The lowest energy per electron in the pair-hopping model on the decorated honeycomb lattice

Spin-½ electrons move on an infinite two-dimensional lattice with sites A, B, C, D and E in each cell. Each cell's bonds, with the far end's cell offset in brackets, are A–C, B–C, B–D, B–E, D–A(1,0), E–A(0,1). Coordination numbers are 3 for A and B, and 2 for C, D and E.

  H = Σ_bonds [−t T_ij − W P_ij],

with T_ij = Σ_σ (c†_iσ c_jσ + h.c.), n_i = n_i↑ + n_i↓ and P_ij = c†_i↑ c†_i↓ c_j↓ c_j↑ + h.c. Here t = 1 and W = −2. What is the least x = x_c for which H + xN ≥ 0 at every electron number N? Then −x_c is the infimum of the energy per electron.

Bounds are rounded outwards (lower ones down, upper ones up), and Lanczos's values of Δ up. Percentages come from the printed bounds.

A lower bound on x_c. A pair of energy Δ shows that x_c ≥ −Δ/2. At wave vector k the one-electron levels solve ε⁵ − 6ε³ + (6 − 2 cos k₁ − 2 cos k₂ − 2 cos(k₁ − k₂))ε = 0. Apply c†_A↑ c†_A↓ + c†_B↑ c†_B↓ − c†_C↑ c†_C↓ − c†_D↑ c†_D↓ − c†_E↑ c†_E↓, summed over the cells R with phase exp(ik·R) at k = (0, 0), to the empty lattice. Lanczos's recursion from this state has the diagonal elements −4.8, 4.8, 0, 0, 0 and squared couplings 0.96, 10, 6, 16/3. Two vectors give Δ = −√(23.04 + 0.96) ≤ −4.8989, and further ones −4.9247, −4.9361 and −4.9413.
A larger basis has every configuration, up to translation, that H reaches in a few steps from a pair within one site. With 143 of them, the lowest Δ is about −4.947 at k = (0, 0), −4.709 at (0, π/2), −4.340 at (0, π), −4.636 at (π/3, −π/3), −4.837 at (π/3, π/3), −4.135 at (2π/3, −2π/3) and −4.553 at (2π/3, 2π/3). At k = (0, 0) the proved bounds are:
steps | configurations | x_c is at least
1 | 17 | 2.4623
2 | 35 | 2.4680
3 | 59 | 2.4708
4 | 95 | 2.4723
6 | 203 | 2.4742
9 | 425 | 2.4754
12 | 737 | 2.4758
One electron at k = (0, 0) has energy at most −2.4494, so x_c ≥ 2.4494, which is no better.

An upper bound. Spread the terms of one cell of H + xN over equivalent places in a cluster operator h. The whole is then a positive sum of symmetric copies of h, so if the empty state is lowest in each, it is an exact ground state. The table has the least x for which this was proved, with each type of term's total shared equally and with the shares optimized. The equivalent sites are A ~ B and C ~ D ~ E. Sites are named by position, so B10 is site B of cell (1,0).
row | sites | bonds | equal weights | optimized | excess over 2.4758 | seconds
(a) | A00 C00 | 1 | 2.497 | 2.497 | 0.86% | <0.1
(b) | B00 C00 D00 | 2 | 2.496 | 2.496 | 0.82% | <0.1
(c) | A00 B00 C00 | 2 | 2.495 | 2.495 | 0.78% | <0.1
(d) | B00 C00 D00 E00 | 3 | 2.494 | 2.494 | 0.74% | <0.1
(e) | A00 B00 C00 D00 E00 | 4 | 2.960 | 2.493 | 0.69% | <0.1
(f) | A00 B00 C00 D00 E00 A01 | 5 | 3.094 | 2.492 | 0.65% | 0.2
(g) | B01 C01 D01 E01 E10 A11 C11 | 6 | 2.643 | 2.491 | 0.61% | 0.6
(h) | A00 B00 C00 D00 E00 A01 A10 | 6 | 3.122 | 2.491 | 0.61% | 0.6

Row (a), with sites numbered from 1 as listed, has bonds 12. At x = 2.5, take
  h = −6 T_12 + 12 P_12 + 5 n_1 + 7.5 n_2.
With 1, 2, … electrons the lowest levels are all positive: about 0.12, 0.02, 12.62, 25.00. So x_c ≤ 2.5. The table's 2.497 has a separate certificate, not shown, with less rounded coefficients.

Result: 2.4758 ≤ x_c ≤ 2.491. So no larger complex can lie more than 0.0152 per electron below the best of the trial states. The upper bound comes from row (g), by a separate certificate that is not shown.